Anticommuting sets for the Majorana–Hubbard model on an open ladder of three rungs

The γᵢ are Hermitian, with γᵢγⱼ + γⱼγᵢ = 2δᵢⱼ, and act on 8 states, of both fermion parities. A string is a Hermitian product such as iγ₁γ₂, and squares to 1. Enclose the lowest eigenvalue E₀ of
  (a) H = iγ₁γ₂ − iγ₁γ₃ − iγ₂γ₄ + iγ₃γ₄ − iγ₃γ₅ − iγ₄γ₆ + iγ₅γ₆ − γ₁γ₂γ₃γ₄ − γ₃γ₄γ₅γ₆
  (b) H = −iγ₁γ₂ − 2iγ₁γ₃ − 2iγ₂γ₄ + 3iγ₃γ₄ − 2iγ₃γ₅ − 2iγ₄γ₆ − iγ₅γ₆ − 2γ₁γ₂γ₃γ₄ − 2γ₃γ₄γ₅γ₆

Bounds are rounded outwards (lower ones down, upper ones up). Percentages come from the rounded numbers as printed.

(a) Giving each term its own lowest eigenvalue, E₀ ≥ −9. These terms anticommute:
  iγ₁γ₂ with iγ₁γ₃, iγ₂γ₄
  iγ₁γ₃ with iγ₃γ₄, iγ₃γ₅, γ₃γ₄γ₅γ₆
  iγ₂γ₄ with iγ₃γ₄, iγ₄γ₆, γ₃γ₄γ₅γ₆
  iγ₃γ₄ with iγ₃γ₅, iγ₄γ₆
  iγ₃γ₅ with iγ₅γ₆, γ₁γ₂γ₃γ₄
  iγ₄γ₆ with iγ₅γ₆, γ₁γ₂γ₃γ₄
A sum Σ aP of mutually anticommuting strings squares to Σ a², so it is at least −√(Σ a²). Splitting the terms into such groups,
  −iγ₁γ₃ + iγ₃γ₄ − iγ₃γ₅ ≥ −√(1 + 1 + 1) = −√3
  −iγ₂γ₄ − γ₃γ₄γ₅γ₆ ≥ −√(1 + 1) = −√2
  −iγ₄γ₆ + iγ₅γ₆ ≥ −√(1 + 1) = −√2
  iγ₁γ₂ − γ₁γ₂γ₃γ₄ ≥ −2 (term by term)
and E₀ ≥ −2 − 2√2 − √3 ≥ −6.5605.

Putting a = ⟨P⟩ gives Σ⟨P⟩² ≤ 1 on any such set. These inequalities can be added with weights, even where the sets overlap. The weighted sets
  3 × {iγ₁γ₂, iγ₁γ₃}
  3 × {iγ₃γ₅, γ₁γ₂γ₃γ₄}
  4 × {iγ₂γ₄, iγ₃γ₄, iγ₄γ₆}
  2 × {iγ₃γ₅, iγ₅γ₆}
  1 × {iγ₄γ₆, iγ₅γ₆}
  2 × {iγ₁γ₃, γ₃γ₄γ₅γ₆}
  1 × {iγ₂γ₄, γ₃γ₄γ₅γ₆}
add up to 3⟨iγ₁γ₂⟩² + 5⟨iγ₁γ₃⟩² + 5⟨iγ₂γ₄⟩² + 4⟨iγ₃γ₄⟩² + 5⟨iγ₃γ₅⟩² + 5⟨iγ₄γ₆⟩² + 3⟨iγ₅γ₆⟩² + 3⟨γ₁γ₂γ₃γ₄⟩² + 3⟨γ₃γ₄γ₅γ₆⟩² ≤ 16. By Cauchy–Schwarz, with each squared coupling divided by its coefficient in that sum,
  ⟨H⟩² ≤ 16·(1/3 + 1/5 + 1/5 + 1/4 + 1/5 + 1/5 + 1/3 + 1/3 + 1/3) = 572/15,
so E₀ ≥ −6.1753.

For an upper bound, start from the state with iγ₁γ₂ = iγ₅γ₆ = −1, iγ₃γ₄ = 1. With c = cos θ and s = sin θ, U = exp(iθG/2) has U†PU = cP + i·sPG if P anticommutes with G. Apply U in turn for
  G = iγ₄γ₅, c₁ = 3/5, s₁ = 4/5
  G = γ₂γ₃γ₅γ₆, c₂ = 4/5, s₂ = −3/5
  G = γ₁γ₄γ₅γ₆, c₃ = 12/13, s₃ = 5/13
Only products of the fixed strings have nonzero means in the starting state, so ⟨iγ₁γ₂⟩ = −c₂c₃ − c₁s₂s₃ = −3/5, ⟨iγ₁γ₃⟩ = −c₁s₂c₃ + c₂s₃ = 16/25, ⟨iγ₂γ₄⟩ = −s₂c₃ + c₁c₂s₃ = 48/65, ⟨iγ₃γ₄⟩ = c₁c₂c₃ + s₂s₃ = 69/325, ⟨iγ₃γ₅⟩ = s₁c₃ = 48/65, ⟨iγ₄γ₆⟩ = s₁c₂ = 16/25, ⟨iγ₅γ₆⟩ = −c₁ = −3/5, ⟨γ₁γ₂γ₃γ₄⟩ = c₁ = 3/5, ⟨γ₃γ₄γ₅γ₆⟩ = c₂c₃ + c₁s₂s₃ = 3/5. This gives ⟨H⟩ = −3/5 − 16/25 − 48/65 + 69/325 − 48/65 − 16/25 − 3/5 − 3/5 − 3/5 = −1607/325 ≤ −4.9446.

Hence −6.1753 ≤ E₀ ≤ −4.9446, a gap of 25% of the trial energy's depth below the spectrum's mean (at 0). Numerically (uncertified) E₀ ≈ −5.0000, so the lower bound has 95% of the slack. In the numerical ground state the sets have Σ⟨P⟩² ≈ 0.89, 0.89, 1.00, 0.89, 0.89, 0.89, 0.89. Equality in the bound would need, among other things, ⟨iγ₃γ₄⟩ ≈ −0.65, ⟨iγ₁γ₂⟩ ≈ −0.86 and ⟨iγ₅γ₆⟩ ≈ −0.86, where that state has 0.33, −0.67 and −0.67.

(b) Term by term, E₀ ≥ −17. Grouping the terms,
  −2iγ₁γ₃ + 3iγ₃γ₄ − 2iγ₃γ₅ ≥ −√(4 + 9 + 4) = −√17
  −2iγ₂γ₄ − 2γ₃γ₄γ₅γ₆ ≥ −√(4 + 4) = −2√2
  −2γ₁γ₂γ₃γ₄ − 2iγ₄γ₆ ≥ −√(4 + 4) = −2√2
  −iγ₁γ₂ − iγ₅γ₆ ≥ −2 (term by term)
and E₀ ≥ −2 − 4√2 − √17 ≥ −11.7800.

The weighted sets
  2 × {iγ₁γ₂, iγ₁γ₃}
  1 × {iγ₁γ₃, iγ₃γ₄, iγ₃γ₅}
  4 × {iγ₃γ₅, γ₁γ₂γ₃γ₄}
  7 × {iγ₂γ₄, iγ₃γ₄, iγ₄γ₆}
  2 × {iγ₃γ₅, iγ₅γ₆}
  4 × {iγ₁γ₃, γ₃γ₄γ₅γ₆}
add up to 2⟨iγ₁γ₂⟩² + 7⟨iγ₁γ₃⟩² + 7⟨iγ₂γ₄⟩² + 8⟨iγ₃γ₄⟩² + 7⟨iγ₃γ₅⟩² + 7⟨iγ₄γ₆⟩² + 2⟨iγ₅γ₆⟩² + 4⟨γ₁γ₂γ₃γ₄⟩² + 4⟨γ₃γ₄γ₅γ₆⟩² ≤ 20. By Cauchy–Schwarz,
  ⟨H⟩² ≤ 20·(1/2 + 4/7 + 4/7 + 9/8 + 4/7 + 4/7 + 1/2 + 4/4 + 4/4) = 1795/14,
so E₀ ≥ −11.3232.

For an upper bound, start from the state with iγ₁γ₂ = iγ₅γ₆ = 1, iγ₃γ₄ = −1. Apply U in turn for
  G = iγ₃γ₆, c₁ = 4/5, s₁ = 3/5
  G = iγ₁γ₄, c₂ = 15/17, s₂ = −8/17
Then ⟨iγ₁γ₂⟩ = ⟨γ₃γ₄γ₅γ₆⟩ = c₂ = 15/17, ⟨iγ₁γ₃⟩ = −c₁s₂ = 32/85, ⟨iγ₂γ₄⟩ = −s₂ = 8/17, ⟨iγ₃γ₄⟩ = −c₁c₂ = −12/17, ⟨iγ₃γ₅⟩ = s₁ = 3/5, ⟨iγ₄γ₆⟩ = s₁c₂ = 9/17, ⟨iγ₅γ₆⟩ = ⟨γ₁γ₂γ₃γ₄⟩ = c₁ = 4/5. This gives ⟨H⟩ = −15/17 − 2·(32/85) − 2·(8/17) + 3·(−12/17) − 2·(3/5) − 2·(9/17) − 4/5 − 2·(4/5) − 2·(15/17) = −189/17 ≤ −11.1176.

Hence −11.3232 ≤ E₀ ≤ −11.1176, a gap of 1.8% of the trial energy's depth below the spectrum's mean (at 0). Numerically E₀ ≈ −11.2462, so the upper bound has 63% of the slack. In the ground state the sets have Σ⟨P⟩² ≈ 0.98, 1.00, 0.98, 1.00, 0.98, 0.98. Equality in the bound would need, among other things, ⟨iγ₁γ₃⟩ ≈ 0.50, ⟨iγ₂γ₄⟩ ≈ 0.50 and ⟨iγ₃γ₅⟩ ≈ 0.50, where that state has 0.49, 0.49 and 0.49.